Anisotropic intensity-dependent Rabi model: fifth level of a sector

A doublet (σz = ±1, σ₊ = σ₋† = |↑⟩⟨↓|) couples to an untruncated oscillator a. In units of a's quantum,
H = a†a + 2.5σz + 0.4(a√(a†a)σ₊ + √(a†a)a†σ₋) + 0.1(√(a†a)a†σ₊ + a√(a†a)σ₋).
Enclose the fifth-lowest eigenvalue E among the states that H connects to |0,↑⟩ (no quanta).

Bounds are rounded outwards (lower ones down, upper ones up). Gaps come from the printed numbers.

a√(a†a)σ₋ annihilates |0,↑⟩, and √(a†a)a†σ₋ and √(a†a)a†σ₊ alternately generate |0,↑⟩, |1,↓⟩, |2,↑⟩, |3,↓⟩, |4,↑⟩, …. In this chain d(n) = ⟨n|H|n⟩ and β(n) = ⟨n−1|H|n⟩², counting sites from 0.
|2j,↑⟩: d(2j) = 2j + 2.5, β(2j) = 0.01(2j)².
|2j+1,↓⟩: d(2j+1) = (2j+1) − 2.5 = 2j − 1.5, β(2j+1) = 0.16(2j+1)².
Thus d = 2.5, −1.5, 4.5, 0.5, 6.5, 2.5, 8.5, 4.5, … and β = 0, 0.16, 0.04, 1.44, 0.16, 4, 0.36, 7.84, ….

For any weight q > 0, a link can lower the energy by at most qψ(n)² + (β/q)ψ(n−1)², by a completed square. So H ≥ diag R, with R(n) = d(n) − q(n) − β(n+1)/q(n+1) and q(0) = 0. For the tail, q(2j) = 0.32(2j) and q(2j+1) = 0.32(2j+1) give
R(2j) = 2j + 2.5 − 0.32(2j) − 0.5(2j+1) = 0.36j + 2,
R(2j+1) = 2j − 1.5 − 0.32(2j+1) − 0.03125(2j+2) = 1.2975j − 1.8825.
Beyond site 11, R(n) ≥ R(12) = 4.16 ≥ x = 2.965, so there the pivots of H − x, eliminated inwards by p(n) = d(n) − x − β(n+1)/p(n+1), are at least q(n). From q(12) = 3.84, rounding down:
p(11): 5.535 − 1.44/3.84 → 5.16
p(10): 9.535 − 19.36/5.16 → 5.783
p(9): 3.535 − 1/5.783 → 3.362
p(8): 7.535 − 12.96/3.362 → 3.68
p(7): 1.535 − 0.64/3.68 → 1.361
p(6): 5.535 − 7.84/1.361 → −0.226
p(5): −0.465 + 0.36/0.226 → 1.127
p(4): 3.535 − 4/1.127 → −0.015
p(3): −2.465 + 0.16/0.015 → 8.201
p(2): 1.535 − 1.44/8.201 → 1.359
p(1): −4.465 − 0.04/1.359 → −4.495
p(0): −0.465 + 0.16/4.495 → −0.43
With four negative pivots, Sylvester's law of inertia allows at most four levels below x, so E ≥ 2.965.

Cutting the chain after site 11 can only raise each level (Ritz). At x = 2.967, rounding up:
p(11): 5.533 → 5.533
p(10): 9.533 − 19.36/5.533 → 6.034
p(9): 3.533 − 1/6.034 → 3.368
p(8): 7.533 − 12.96/3.368 → 3.686
p(7): 1.533 − 0.64/3.686 → 1.36
p(6): 5.533 − 7.84/1.36 → −0.231
p(5): −0.467 + 0.36/0.231 → 1.092
p(4): 3.533 − 4/1.092 → −0.13
p(3): −2.467 + 0.16/0.13 → −1.236
p(2): 1.533 + 1.44/1.236 → 2.699
p(1): −4.467 − 0.04/2.699 → −4.481
p(0): −0.467 + 0.16/4.481 → −0.431
Five are negative, so E < 2.967.

Likewise, with more digits and enough sites to converge, for levels 1 to 6:
level | uncoupled | lower | upper
1 | −1.5 | −1.5471 | −1.5470
2 | 0.5 | 0.1371 | 0.1372
3 | 2.5 | 1.6100 | 1.6101
4 | 2.5 | 2.5394 | 2.5395
5 | 4.5 | 2.9655 | 2.9656
6 | 4.5 | 4.2571 | 4.2572
Levels 4 and 5 stay at least 0.426 apart.

Levels 4 to 6 have the mean spacing D ≈ 0.859. Each row is a separate certificate, whose pivots keep more digits than the worked ones.
last site kept | lower (pivots) | upper (chain cut there) | gap/D | time
4 | 0.71 (tail) | 6.54 | 6.8 | 3 ms
5 | 2.01 (tail) | 4.84 | 3.3 | 4 ms
7 | 2.90 | 3.11 | 0.24 | 3 ms
10 | 2.9623 | 2.9681 | 0.0068 | 4 ms
12 | 2.96550 | 2.96564 | 1.6e-4 | 5 ms
15 | 2.965588980 | 2.965589020 | 4.7e-8 | 4 ms
(tail): set by the least R further out.

The uncertified eigenvector's largest weights are 72.2% on |7,↓⟩, 17.1% on |6,↑⟩ and 3.9% on |9,↓⟩, with ⟨a†a⟩ ≈ 6.88 and ⟨σz⟩ ≈ −0.573.